Barta bounds for the 3dδ level of FB¹³⁺ at R = 0.4

An electron in ℝ³ has H = −½Δ − 9/r_A − 5/r_B in atomic units, with A and B fixed 0.4 apart. With ξ = (r_A+r_B)/0.4 and η = (r_B−r_A)/0.4, 3dδ is ρ²e^(2iφ)f(ξ)g(η), in cylindrical ρ and φ, where f has no node and g has no node. We enclose its energy E without any integral.

Bounds are rounded outwards (lower ones down, upper ones up). Gaps come from the printed bounds.

The atomic ψ = ρ²e^(2iφ)exp(−3r_A) has Hψ/ψ = −9/2 − 5/r_B, which has no floor. With both cusps, ρ²e^(2iφ)exp(−3r_A − (5/3)r_B) has Hψ/ψ = −53/9 − 5cos θ, where AB subtends θ at the electron, so −98/9 ≤ E ≤ −8/9.

For E = −(25/2)p², 2r_Ar_B(H−E) acts on fg as the sum of
X = −(ξ²−1)∂² − 6ξ∂ + p²(ξ²−1) − 5.6ξ and Y = −(1−η²)∂² + 6η∂ + p²(1−η²) − 1.6η.
X's lowest eigenvalue α and Y's lowest β grow with p and cancel at 3dδ, so α + β ≥ 0 at some p proves E ≥ −(25/2)p². By Barta's inequality they lie within the ranges of Xf/f and Yg/g for positive trial functions.

From below, take p = 0.905, t = (ξ−1)/(ξ+1) in [0,1), and f = (ξ+1)^(0.1) e^(−0.905ξ)h(t). Then Xf/f has the term (1.81×3.1 − 5.6)ξ ≥ 0.011, and the rest is −0.481 − 0.21t − [t(1−t)²h″ + (3 − 5.42t − 1.2t²)h′]/h. Put h = exp(∫v dt) with v = 0.03. That makes the rest
−0.571 − 0.0483t + 0.0378t² − 0.0009t³,
whose turning and end values are −0.5710 at t = 0, −0.5867 at 0.65 and −0.5824 at 1. Adding the ξ term's 0.011, α ≥ −0.576.
Put g = exp(∫v dη) with v = 0.27 + 0.11η. Then Yg/g = 0.8190 − 1.6η − 0.8190η² − (1−η²)(0.1829 + 0.0594η + 0.0121η²) + 6η(0.27 + 0.11η)
= 0.6361 − 0.0394η + 0.0118η² + 0.0594η³ + 0.0121η⁴,
whose turning and end values are 0.6400 at η = −1, 0.6527 at −0.60, 0.6264 at 0.39 and 0.6800 at 1. So β ≥ 0.626, α + β ≥ 0.05, and E ≥ −(25/2)(0.905)² ≥ −10.238. Here and below, coefficients are shown rounded, but each step and value uses the exact ones.

From above, take p = 0.897, and f = (ξ+1)^(0.12) e^(−0.897ξ)h(t). Then Xf/f has the term (1.794×3.12 − 5.6)ξ ≤ −0.00272, and the rest is −0.5753 − 0.2544t − [t(1−t)²h″ + (3 − 5.348t − 1.24t²)h′]/h. Put h = exp(∫v dt) with v = 0.04. That makes the rest
−0.6953 − 0.0421t + 0.0528t² − 0.0016t³,
whose turning and end values are −0.6953 at t = 0, −0.7038 at 0.41 and −0.6862 at 1. Adding the ξ term's −0.00272, α ≤ −0.688.
Put g = exp(∫v dη) with v = 0.27 + 0.1η. Then Yg/g = 0.8046 − 1.6η − 0.8046η² − (1−η²)(0.1729 + 0.054η + 0.01η²) + 6η(0.27 + 0.1η)
= 0.6317 − 0.034η − 0.0417η² + 0.054η³ + 0.01η⁴,
whose turning and end values are 0.5800 at η = −1, 0.6368 at −0.27, 0.6084 at 0.70 and 0.6200 at 1. So β ≤ 0.637, α + β ≤ −0.051, and E ≤ −(25/2)(0.897)² ≤ −10.057.

At p = 0.905, α's floor −0.576 becomes −0.68 without the coefficient 0.03. At p = 0.905, β's floor 0.626 becomes −0.94 without the coefficient 0.27 and −0.02 without the coefficient 0.11. Without (ξ+1)^(0.1), Xf/f would fall like −0.17ξ and give no bound.

Tuning p and the polynomials in the two exponents, of the listed degrees in t and η, gives these bounds on E. It starts from a fit to the finite-difference results below. The slack is how far the floors lie under α and β at the true p.
degrees | lower | upper | gap/(−E) | slack under α, β | time
0, 0 | −13.6 | −8.7 | 48% | 0.1, 2 | 6 ms
0, 1 | −10.9 | −9.8 | 11% | 0.1, 0.6 | 40 ms
1, 2 | −10.155 | −10.128 | 0.27% | 0.0007, 0.007 | 80 ms
1, 3 | −10.148 | −10.135 | 0.13% | 0.0007, 0.0002 | 70 ms
2, 4 | −10.14658 | −10.14644 | 0.0014% | 2×10⁻⁵, 4×10⁻⁵ | 80 ms
3, 6 | −10.1465140 | −10.1465128 | 1.2×10⁻⁵% | <10⁻⁶, <10⁻⁶ | 0.1 s

Finite differences, uncertified, give E ≈ −10.1465 and α = −β ≈ −0.6308. At degree 2, the best Yg/g touches its floor at −1.00 (weight 0.11) and 0.22 (weight 0.89), the weights being the Lagrange multipliers of the search for the highest floor. As a distribution these have ⟨η⟩ = 0.09 and ⟨η²⟩ = 0.15, against the true 0.08 and 0.15.